The order of the levels of a one-electron model of Al

In the continuum in three dimensions, H = −½∇² + V(r) in atomic units, with V(r) = −(1 + 12/(1 + 2.1(e^(1.4r) − 1)))/r. The parameters are round model values. A level's label starts with its number of radial nodes plus ℓ + 1. In what order do the bound levels come, as 13 spin-½ particles fill them, and how short a proof does each step have?

Bounds are rounded outwards (lower ones down, upper ones up), and each staircase's heights away from the curve that it bounds, sometimes with an extra margin. Gaps between levels come from the printed numbers.

At a fixed energy ε, w = √r times the radial function obeys w″ = Qw in the variable ln r, with Q = (ℓ + ½)² + 2r²(V − ε). By Sturm's theorem its zeros count the sector's levels below ε, and raising Q can only remove zeros. So a staircase above Q can prove that one level is below ε, and a staircase below Q that the next is above. The table lists consecutive levels from a validated integration, with the running number of states. It then gives the gap to the next level, between the middles of their intervals and relative to the lower one's binding energy, a separating ε, and the fewest steps found for the two staircases, with at most 60 each and round radii.

level | E between | states | gap | ε | steps
1s | −56.27 and −56.26 | 2 | 92% | −20 | 5 + 4
2s | −4.252 and −4.251 | 4 | 31% | −3.3 | 32 + 29
2p | −2.914 and −2.913 | 10 | 89% | −1.1 | 7 + 8
3s | −0.3136 and −0.3135 | 12 | 51% | −0.2 | 18 + 16
3p | −0.1531 and −0.1530 | 18 | 40% | −0.12 | 12 + 15
4s | −0.09175 and −0.09174 | 20 | 33% | −0.071 | 16 + 17
4p | −0.06193 and −0.06192 | 26 | 8.5% | −0.058 | 49 + 31
3d | −0.05666 and −0.05665 | 36 | 21% | −0.053 | 14 + 22
5s | −0.04468 and −0.04467 | 38 | – | – | –
In this model the 13 particles leave five places free in 3p.

Three of these pairs of staircases are written out below. On a step of height ±k², let a be k times its length in ln r. Then y = w′/w becomes k(y + k tanh a)/(k + y tanh a) for +k², and k(y − k tan a)/(k + y tan a) for −k². A finite first step starts w at y = k, and the last step adds a zero if it's entered with y < −k. A wall is an infinitely high step, which starts w at zero or ends the count. Each row gives the radius where a step ends, its height (proved in interval arithmetic), a, the new y and the zeros so far. The proof itself uses unrounded a and y.

For 2p < −1.1, Q = 2.25 − 2r + 2.2r² − 240r/(21e^(1.4r) − 11), and a staircase above Q must give at least one zero:
r | height | a | y | zeros
0.105 | 2.26 | – | 1.503 | 0
0.2 | 0.18 | 0.2734 | 0.8310 | 0
0.31 | −0.92 | 0.4204 | 0.2900 | 0
0.76 | −1.63 | 1.145 | −1.682 | 0
1.1 | −0.32 | 0.2092 | −4.886 | 0
2.2 | 7.32 | 1.875 | 3.188 | 1
∞ | wall | – | – | 1

For 3s > −1.1, Q = 0.25 − 2r + 2.2r² − 240r/(21e^(1.4r) − 11), and a staircase below Q must give at most two zeros:
r | height | a | y | zeros
0.007 | 0.07 | – | 0.2646 | 0
0.019 | −0.22 | 0.4684 | 0.02123 | 0
0.036 | −0.6 | 0.4950 | −0.3912 | 0
0.067 | −1.21 | 0.6833 | −1.811 | 0
0.235 | −3.21 | 2.248 | 0.1843 | 1
1.2 | −4.04 | 3.277 | −0.08893 | 2
1.85 | −1.82 | 0.5840 | −1.025 | 2
∞ | 2.42 | – | k ≈ 1.556 | 2

For 3p < −0.12, Q = 2.25 − 2r + 0.24r² − 240r/(21e^(1.4r) − 11), and a staircase above Q must give at least two zeros:
r | height | a | y | zeros
0.069 | 2.26 | – | 1.503 | 0
0.12 | 0.75 | 0.4792 | 1.065 | 0
0.17 | −0.06 | 0.08532 | 0.7612 | 0
0.22 | −0.69 | 0.2142 | 0.4840 | 0
0.285 | −1.18 | 0.2812 | 0.1508 | 0
0.37 | −1.67 | 0.3373 | −0.2905 | 0
3.7 | −2.1 | 3.337 | −0.6008 | 1
5.1 | −1.75 | 0.4245 | −1.508 | 1
6.5 | −0.61 | 0.1894 | −2.633 | 1
8.6 | 2.81 | 0.4693 | −6.077 | 1
14 | 21.3 | 2.249 | 5.433 | 2
∞ | wall | – | – | 2

For 4s > −0.12, Q = 0.25 − 2r + 0.24r² − 240r/(21e^(1.4r) − 11), and a staircase below Q must give at most three zeros:
r | height | a | y | zeros
0.0046 | 0.13 | – | 0.3606 | 0
0.011 | −0.03 | 0.1510 | 0.2538 | 0
0.019 | −0.22 | 0.2564 | 0.1146 | 0
0.029 | −0.45 | 0.2837 | −0.07711 | 0
0.043 | −0.75 | 0.3411 | −0.3971 | 0
0.061 | −1.11 | 0.3684 | −0.9407 | 0
0.093 | −1.67 | 0.5450 | −3.086 | 0
0.25 | −3.43 | 1.831 | 0.5324 | 1
0.37 | −4.12 | 0.7958 | −1.215 | 1
2.6 | −4.8 | 4.272 | 33.38 | 3
6.1 | −4.12 | 1.731 | −0.4558 | 3
7.5 | −3.04 | 0.3602 | −1.234 | 3
9 | −1.26 | 0.2047 | −1.901 | 3
11.5 | 1.68 | 0.3177 | −2.736 | 3
∞ | 8.98 | – | k ≈ 2.997 | 3

For 4s < −0.071, Q = 0.25 − 2r + 0.142r² − 240r/(21e^(1.4r) − 11), and a staircase above Q must give at least four zeros:
r | height | a | y | zeros
0.0091 | 0.26 | – | 0.5099 | 0
0.0195 | 0.02 | 0.1078 | 0.3785 | 0
0.031 | −0.23 | 0.2223 | 0.2292 | 0
0.046 | −0.49 | 0.2763 | 0.02816 | 0
0.063 | −0.81 | 0.2830 | −0.2315 | 0
0.093 | −1.14 | 0.4158 | −0.7774 | 0
0.26 | −1.66 | 1.325 | 4.214 | 1
0.37 | −3.5 | 0.6601 | 1.005 | 1
0.53 | −4.13 | 0.7303 | −0.5649 | 1
5.1 | −4.61 | 4.861 | 4.993 | 3
9 | −6.24 | 1.419 | −0.8055 | 3
10.5 | −5.09 | 0.3478 | −1.865 | 3
12.5 | −2.56 | 0.2790 | −3.487 | 3
15 | 2.21 | 0.2710 | −8.155 | 3
22.5 | 27.14 | 2.112 | 5.950 | 4
∞ | wall | – | – | 4

For 4p > −0.071, Q = 2.25 − 2r + 0.142r² − 240r/(21e^(1.4r) − 11), and a staircase below Q must give at most two zeros:
r | height | a | y | zeros
0.084 | 0.48 | – | 0.6928 | 0
0.11 | 0.07 | 0.07135 | 0.5998 | 0
0.14 | −0.34 | 0.1406 | 0.4515 | 0
0.175 | −0.75 | 0.1932 | 0.2559 | 0
0.21 | −1.1 | 0.1912 | 0.05051 | 0
0.26 | −1.51 | 0.2624 | −0.2765 | 0
0.32 | −1.89 | 0.2855 | −0.7227 | 0
0.42 | −2.33 | 0.4151 | −1.763 | 0
1.25 | −2.87 | 1.848 | 0.9004 | 1
2.55 | −2.76 | 1.184 | −1.365 | 1
3.4 | −3.25 | 0.5186 | −4.215 | 1
9.5 | −4.8 | 2.251 | −0.4466 | 2
11 | −3.94 | 0.2910 | −1.116 | 2
12.5 | −2.57 | 0.2049 | −1.695 | 2
14.5 | −0.57 | 0.1121 | −2.381 | 2
17.5 | 3.1 | 0.3311 | −3.202 | 2
∞ | 10.73 | – | k ≈ 3.276 | 2